Casimir inequalities for a spin-½ Heisenberg strip with four sites and two squares per cell

Each cell n ∈ ℤ has spins aₙ, bₙ, cₙ and dₙ of length ½ (ħ = 1), and

H = Σₙ [2 (aₙ·bₙ + aₙ·aₙ₊₁ + bₙ·bₙ₊₁) + aₙ·cₙ + dₙ·aₙ₊₁ + cₙ·dₙ].

Bound the ground-state energy per cell, e, in exact rationals by adding angular momenta.

Bounds and percentage ranges are rounded outwards (lower ends down, upper ends up), but a fraction's decimal after ≈ is rounded to the nearest. The gap and percentages come from the printed bounds.

Averaged over n, let x = ⟨aₙ·bₙ⟩, y = ⟨aₙ·cₙ + dₙ·aₙ₊₁⟩/2, z = ⟨aₙ·aₙ₊₁⟩, u = ⟨bₙ·bₙ₊₁⟩ and v = ⟨cₙ·dₙ⟩, so that e = 2x + 2y + 2z + 2u + v. A block here is two groups of spins, with one coupling inside each and one between them. The pairs in a group of total length A add up to [A(A + 1) − Σs(s + 1)]/2, and groups of lengths A ≥ B have a scalar product in [−B(A + 1), AB]. A block's lowest level, averaged over its images under the lattice's symmetries, is a linear inequality on the means, and a linear program combines these.

Single bonds give x ≥ −3/4, y ≥ −3/4, z ≥ −3/4, u ≥ −3/4 and v ≥ −3/4, so e ≥ −3/2 − 3/2 − 3/2 − 3/2 − 3/4 = −27/4 = −6.75.

Blocks of three spins:
- b₂·(b₁ + a₂) ≥ −½×(1 + 1), so x + u ≥ −1 (the last optimum had −3/2).
- a₂·(d₁ + c₂) ≥ −½×(1 + 1), so y ≥ −1/2 (was −3/4).
- d₁·(c₁ + a₂) ≥ −½×(1 + 1), so y + v ≥ −1 (was −3/2).
- a₂·(a₁ + a₃) ≥ −½×(1 + 1), so z ≥ −1/2 (was −3/4).
Then e = 2(x + u) + y + (y + v) + 2z ≥ −2 − 1/2 − 1 − 1 = −9/2 = −4.5. An optimal point is x = −1/2, y = −1/2, z = −1/2, u = −1/2, v = −1/2.

Blocks of four spins:
- a₁·(b₁ + c₁ + a₂) ≥ −½×(3/2 + 1), so x + y + z ≥ −5/4 (was −3/2).
- a₂·(a₁ + b₂ + a₃) ≥ −½×(3/2 + 1), so x + 2z ≥ −5/4 (was −3/2).
- b₂·(b₁ + a₂ + b₃) ≥ −½×(3/2 + 1), so x + 2u ≥ −5/4 (was −3/2).
- a₂·(a₁ + d₁ + a₃) ≥ −½×(3/2 + 1), so y + 2z ≥ −5/4 (was −3/2).
Then e = (2/3)(x + y + z) + (1/3)(x + 2z) + (x + 2u) + (1/3)(y + 2z) + (y + v) ≥ −5/6 − 5/12 − 5/4 − 5/12 − 1 = −47/12 ≈ −3.9167. An optimal point is x = −5/12, y = −5/12, z = −5/12, u = −5/12, v = −7/12.

Blocks of five spins:
- a₂·(a₁ + d₁ + b₂ + a₃) ≥ −½×(2 + 1), so x + y + 2z ≥ −3/2 (was −5/3).
Then e = (x + y + 2z) + (x + 2u) + (y + v) ≥ −3/2 − 5/4 − 1 = −15/4 = −3.75. An optimal point is x = −3/4, y = −1/4, z = −1/4, u = −1/4, v = −3/4. Such blocks of six gain nothing in x, y, z, u and v alone.

All two-group blocks of up to six among nine consecutive spins (ordered a₁, b₁, c₁, d₁, a₂, …), with 21 unknowns, stay at −15/4.

From above, take products of blocks in which two groups at full length are coupled to their least total spin. The projection theorem gives the moments, and a bond between blocks has their product. Periods of 1 and 2 cells were searched.
- Single spins, repeated every two cells: point a₁, d₁, b₂, c₂ up and b₁, c₁, a₂, d₂ down. Then x = −1/4, y = −1/4, z = −1/4, u = −1/4 and v = −1/4, so e ≤ −9/4 = −2.25.
- Pairs: nothing lower was found.
- Up to five spins, repeated every two cells: couple a₁ + b₂ (spin 1) with b₁ + a₂ (spin 1) to a singlet, so that, for example, ⟨a₁·b₁⟩ = −1/2; couple c₁ with d₁ to a singlet, so that ⟨c₁·d₁⟩ = −3/4; likewise c₂ with d₂. Then x = −1/2, y = 0, z = (−1/2 + 0)/2 = −1/4, u = (−1/2 + 0)/2 = −1/4 and v = −3/4, so e ≤ −11/4 = −2.75.

Numerically, locally translation-invariant density matrices on 11 spins certify e ≥ −3.445 (0.9 s for the best cluster tried), and a matrix-product state of bond dimension 32 certifies e ≤ −3.270 (0.7 s). The gap between the rational bounds −15/4 and −11/4 is 1.00, about 31% of |e| ≈ 3.270. By the numerical bounds, the rational lower bound's own error is 30 to 48% of that gap.

The matrix-product state has x = −0.404, y = −0.219, z = −0.322, u = −0.361 and v = −0.659 (uncertified). Its excess over −15/4, which includes its own error, is the sum of each inequality's slack times its multiplier:

inequality | slack | multiplier | product
x + y + 2z ≥ −3/2 | 0.233 | 1 | 0.233
x + 2u ≥ −5/4 | 0.124 | 1 | 0.124
y + v ≥ −1 | 0.122 | 1 | 0.122

These products, from the rounded means, add up to 0.479.

With coupling J on the y and v bonds, e = 2x + 2Jy + 2z + 2u + Jv. Other blocks then matter too:
- a₂·(a₁ + d₁ + b₂ + c₂ + a₃) ≥ −½×(5/2 + 1), so x + 2y + 2z ≥ −7/4.

J | optimal x, y, z, u, v | e ≥
0 to 2 | −3/4, −1/4, −1/4, −1/4, −3/4 | −5/2 − (5/4)J
2 to 8 | −1/4, −1/2, −1/4, −1/2, −1/2 | −2 − (3/2)J